Weighted clusters for the spin-1/2 XXZ model in a field on the doubly decorated simple cubic lattice, J = (1, 1), Δ = 2, h = 1.2

Spins 1/2 sit on the infinite simple cubic lattice with two extra sites in a row on every bond. Its 3D cell has seven sites (A, B1 to B6), and B2(−1,0,0) is B2 shifted by (−1,0,0) cells. Each cell's nine bonds form two symmetry classes:
class 1, J₁ = 1: A–B1, A–B2, A–B3, A–B4, A–B5, A–B6 (making six-arm stars)
class 2, J₂ = 1: B1–B2(−1,0,0), B3–B5(0,0,1), B4–B6(0,−1,0) (making dimers)
H = Σ J (SˣᵢSˣⱼ + SʸᵢSʸⱼ + Δ SᶻᵢSᶻⱼ) − h Σ Sᶻᵢ counts each bond once, with Δ = 2, h = 1.2 and ħ = 1. Bound the ground-state energy per site, e.

Bounds are rounded outwards (lower ones down, upper ones up), and the levels in the term-by-term sum down. Unless stated otherwise, gaps and percentages come from the printed numbers.

Let t₁, t₂ be the means of ⟨SˣSˣ + SʸSʸ⟩ over each class, z₁, z₂ those of ⟨SᶻSᶻ⟩ over each class and m(A), m(B) those of ⟨Sᶻ⟩ over each letter's sites. Then e = (6/7)t₁ + (3/7)t₂ + (12/7)z₁ + (6/7)z₂ − (6/35)m(A) − (36/35)m(B). Let each bond take the field 0.2 |J| from an A site and 0.6 |J| from a B site. One bond splits by its total Sᶻ, with levels −0.5 ± √0.29, 0.1, 0.9 in class 1; −1, 0, −0.1, 1.1 in class 2. Term by term, e ≥ −(6/7) × 1.0386 − (3/7) × 1 = −1.3188.

Any state bounds e from above. These repeat a unit along the given cell vectors, perhaps with commuting or disjoint gates on top, so that interval arithmetic can evaluate them on the infinite lattice.
optimized unit | repeated by | e ≤
seven unentangled spins | (1,0,0) (0,1,0) (0,0,1) | −0.6428
seven spins with 9 commuting gates exp(−iθSᶻSᶻ), one a bond, in local axes | (1,0,0) (0,1,0) (0,0,1) | −0.6912
one 14-site cluster | (1,0,0) (0,1,1) (0,1,−1) | −0.6806
one 14-site cluster joined by two 4-site gates | (1,1,0) (1,0,1) (0,1,1) | −0.6923

For Anderson's cluster bound, spread one cell's total couplings, 6 for t₁, 3 for t₂, 12 for z₁, 6 for z₂, −1.2 for m(A) and −7.2 for m(B), over the matching terms in a cluster, to make an operator W. Averaged over its symmetry copies, ⟨W⟩ = 7e in the ground state, so e ≥ λ/7 for its lowest eigenvalue λ. The weights can be tuned, and other terms added with weights that cancel over equivalent places, since neither changes that average. These are six of 33 clusters tried with tuned weights, each the best trade-off of bound and simplicity in its size range, except V, picked as a weaker contrast:
I, B1 with its two neighbours and two further sites: B1, A, B2(−1,0,0), B2, A(−1,0,0)
II, A with five of its six neighbours and one further site: A, B1, B2(−1,0,0), B3, B4, B5, B6
III, A with its six neighbours and two further sites: A, B1, B2, B1(1,0,0), B2(−1,0,0), B3, B4, B5, B6
IV, A with its six neighbours and five further sites: A, B1, B2, B1(1,0,0), B3, B4, B5, B6, B3(0,0,−1), B4(0,1,0), B5(0,0,1), B6(0,−1,0)
V, a class-2 bond with its two neighbours and eight further sites: B1, B2(−1,0,0), A, A(−1,0,0), B3, B4, B5, B6, B3(−1,0,0), B4(−1,0,0), B5(−1,0,0), B6(−1,0,0)
VI, A with its six neighbours and six further sites: A, B1, B2, B3, B4, B5, B6, B1(1,0,0), B2(−1,0,0), B3(0,0,−1), B4(0,1,0), B5(0,0,1), B6(0,−1,0)

The table has certified lower bounds on e, with the number of free weights in brackets. The gap is from a row's best bound to the best trial state's energy, relative to that energy's magnitude, 0.6923.
cluster | sites | bonds by class | equal weights | tuned weights | added pair terms | added three-site terms | gap | seconds
I | 5 | 3+1 | −1.0114 | −0.8723 (7) | −0.8718 (9) | −0.8667 (18) | 25% | 0.2
II | 7 | 5+1 | −1.0980 | −0.7888 (4) | −0.7729 (6) | −0.7694 (14) | 11% | 0.8
III | 9 | 6+2 | −0.9759 | −0.7626 (4) | −0.7489 (8) | −0.7444 (22) | 7.5% | 3
IV | 12 | 6+5 | −0.7785 | −0.7421 (10) | −0.7404 (28) | −0.7400 (154) | 6.9% | 8
V | 12 | 10+1 | −1.1497 | −0.7691 (3) | −0.7592 (5) | −0.7527 (13) | 8.7% | 6
VI | 13 | 6+6 | −0.8155 | −0.7400 (1) | none free | not run | 6.9% | 3
On IV, tuned weights close 42% of the gap from −0.7785, added pair terms 2.0% and added three-site terms 0.46%. The 9 sites of III beat the 12 of V by 0.0083.

Number the sites of IV from 1 to 12. Each row's terms share its weight evenly.
for | terms | equal weight | mean in a ground state of that W | tuned weight
t₁ | 1–2 | 1 | −0.106 | 0.87
t₁ | 1–3 | 1 | −0.080 | 1.03
t₁ | 1–5, 1–6, 1–7, 1–8 | 4 | −0.080 | 4.1
t₂ | 3–4 | 0.6 | −0.272 | 0.59
t₂ | 5–11, 6–12, 7–9, 8–10 | 2.4 | −0.272 | 2.41
z₁ | 1–2 | 2 | −0.231 | 0.46
z₁ | 1–3 | 2 | −0.195 | 2.28
z₁ | 1–5, 1–6, 1–7, 1–8 | 8 | −0.195 | 9.26
z₂ | 3–4 | 1.2 | −0.246 | 1.22
z₂ | 5–11, 6–12, 7–9, 8–10 | 4.8 | −0.246 | 4.78
m(A) | 1 | −1.2 | 0.448 | −1.2
m(B) | 2 | −36/55 | −0.484 | −0.15
m(B) | 3 | −36/55 | −0.409 | −0.83
m(B) | 4 | −36/55 | 0.417 | −0.6
m(B) | 5, 6, 7, 8 | −144/55 | −0.409 | −3.27
m(B) | 9, 10, 11, 12 | −144/55 | 0.417 | −2.35
Equal weights let m(B) be −0.484 on site 2 but 0.417 on the equivalent site 9. Tuning gives these two terms the weights −0.15 and −0.59, and both means become 0.016 in a mixture of the tuned W's lowest states. For total Sᶻ = −1, 0, 1, 2, 3, W's lowest levels are −4.7827, −5.1941, −5.1950, −5.1171, −5.0417, and no other sector goes below the least of them. With these rounded weights, interval Cholesky factorization proves W ≥ −5.1950, so e ≥ −0.7422. The table's −0.7421 comes from a separate certificate, with the weights tuned to seven decimals.

That optimum still tells apart operators that the lattice makes equivalent. Added terms equalize the sets (a), (b) and (c) in turn, each the best of up to four tried, using seven of the 18 further free weights.
set | added terms | mean just before its turn | weight
(a) | SˣSˣ + SʸSʸ on 2–9, 2–10, 2–11, 2–12 | −0.070 | −0.24
(a) | SˣSˣ + SʸSʸ on 3–9, 3–10, 3–11, 3–12 | −0.029 | 0.06
(a) | SˣSˣ + SʸSʸ on 4–5, 4–6, 4–7, 4–8 | −0.029 | 0.06
(a) | SˣSˣ + SʸSʸ on 5–10, 5–12, 6–9, 6–11, 7–10, 7–12, 8–9, 8–11 | −0.029 | 0.12
(b) | Sᶻ₂Sᶻ₉, Sᶻ₂Sᶻ₁₀, Sᶻ₂Sᶻ₁₁, Sᶻ₂Sᶻ₁₂ | −0.148 | −0.9
(b) | Sᶻ₃Sᶻ₉, Sᶻ₃Sᶻ₁₀, Sᶻ₃Sᶻ₁₁, Sᶻ₃Sᶻ₁₂ | −0.143 | 0.12
(b) | Sᶻ₄Sᶻ₅, Sᶻ₄Sᶻ₆, Sᶻ₄Sᶻ₇, Sᶻ₄Sᶻ₈ | −0.143 | 0.23
(b) | Sᶻ₅Sᶻ₁₀, Sᶻ₅Sᶻ₁₂, Sᶻ₆Sᶻ₁₁, Sᶻ₇Sᶻ₁₂, Sᶻ₆Sᶻ₉, Sᶻ₈Sᶻ₉, Sᶻ₇Sᶻ₁₀, Sᶻ₈Sᶻ₁₁ | −0.143 | 0.55
(c) | Sᶻ₂Sᶻ₄ | −0.158 | −0.36
(c) | Sᶻ₆Sᶻ₁₀, Sᶻ₇Sᶻ₁₁, Sᶻ₅Sᶻ₉, Sᶻ₈Sᶻ₁₂ | −0.144 | 0.36
The 16 earlier weights are now 0.8, 1.03, 4.17, 0.51, 2.49, 1.29, 2.09, 8.62, 1.4, 4.6, −1.2, 0.03, −0.86, −0.61, −3.44, −2.32. With this rounding, W ≥ −5.1842, so e ≥ −0.7406, a gain of 0.0016. With unrounded weights, the three steps bring 60%, 17% and 23% of the gain. The table's −0.7404 comes from a separate certificate, with all 28 free weights tuned to seven decimals.

The best lower bound is the table's entry for IV with added three-site terms, whose certificate isn't printed. So −0.7400 ≤ e ≤ −0.6923, which is 0.0495 to 0.0972 below the unentangled state's −0.6428. Diagonalizing 14 sites with periods (1,0,0) (0,1,1) (0,1,−1) gives an uncertified −0.6932.
uncertified mean | optimum of cluster IV | best trial state | difference × coefficient in e
t₁ | −0.1071 | −0.1066 | 0.0004
t₂ | −0.2757 | −0.0013 | 0.1176
z₁ | −0.1828 | −0.2191 | −0.0622
z₂ | −0.2032 | 0.2378 | 0.3780
m(A) | −0.0013 | −0.4260 | 0.0728
m(B) | 0.0415 | 0.4877 | −0.4589
The last column adds up to 0.0477, which is cluster IV's gap.

Retuning cluster IV, without added terms, at other values of h gives these bounds, beside some of its uncertified means:
h | e ≥ | m(A) | m(B)
0.45 | −0.7378 | 0.01 | 0.002
0.7 | −0.7388 | 0.02 | 0.003
0.95 | −0.7400 | 0.02 | 0.003
1.45 | −0.7824 | −0.42 | 0.49
1.7 | −0.8715 | −0.42 | 0.49
2.2 | −1.0499 | −0.42 | 0.49
Used as a trial state at another h, the original ground state has energy e + (−(1/7)m(A) − (6/7)m(B))(h − 1.2), which can't be below that row's bound. Since e ≤ −0.6923, h = 2.2 gives (1/7)m(A) + (6/7)m(B) ≤ (−1.0499 + 0.6923)/(−1) ≤ 0.358 and h = 0.45 gives (1/7)m(A) + (6/7)m(B) ≥ (−0.7378 + 0.6923)/0.75 ≥ −0.061.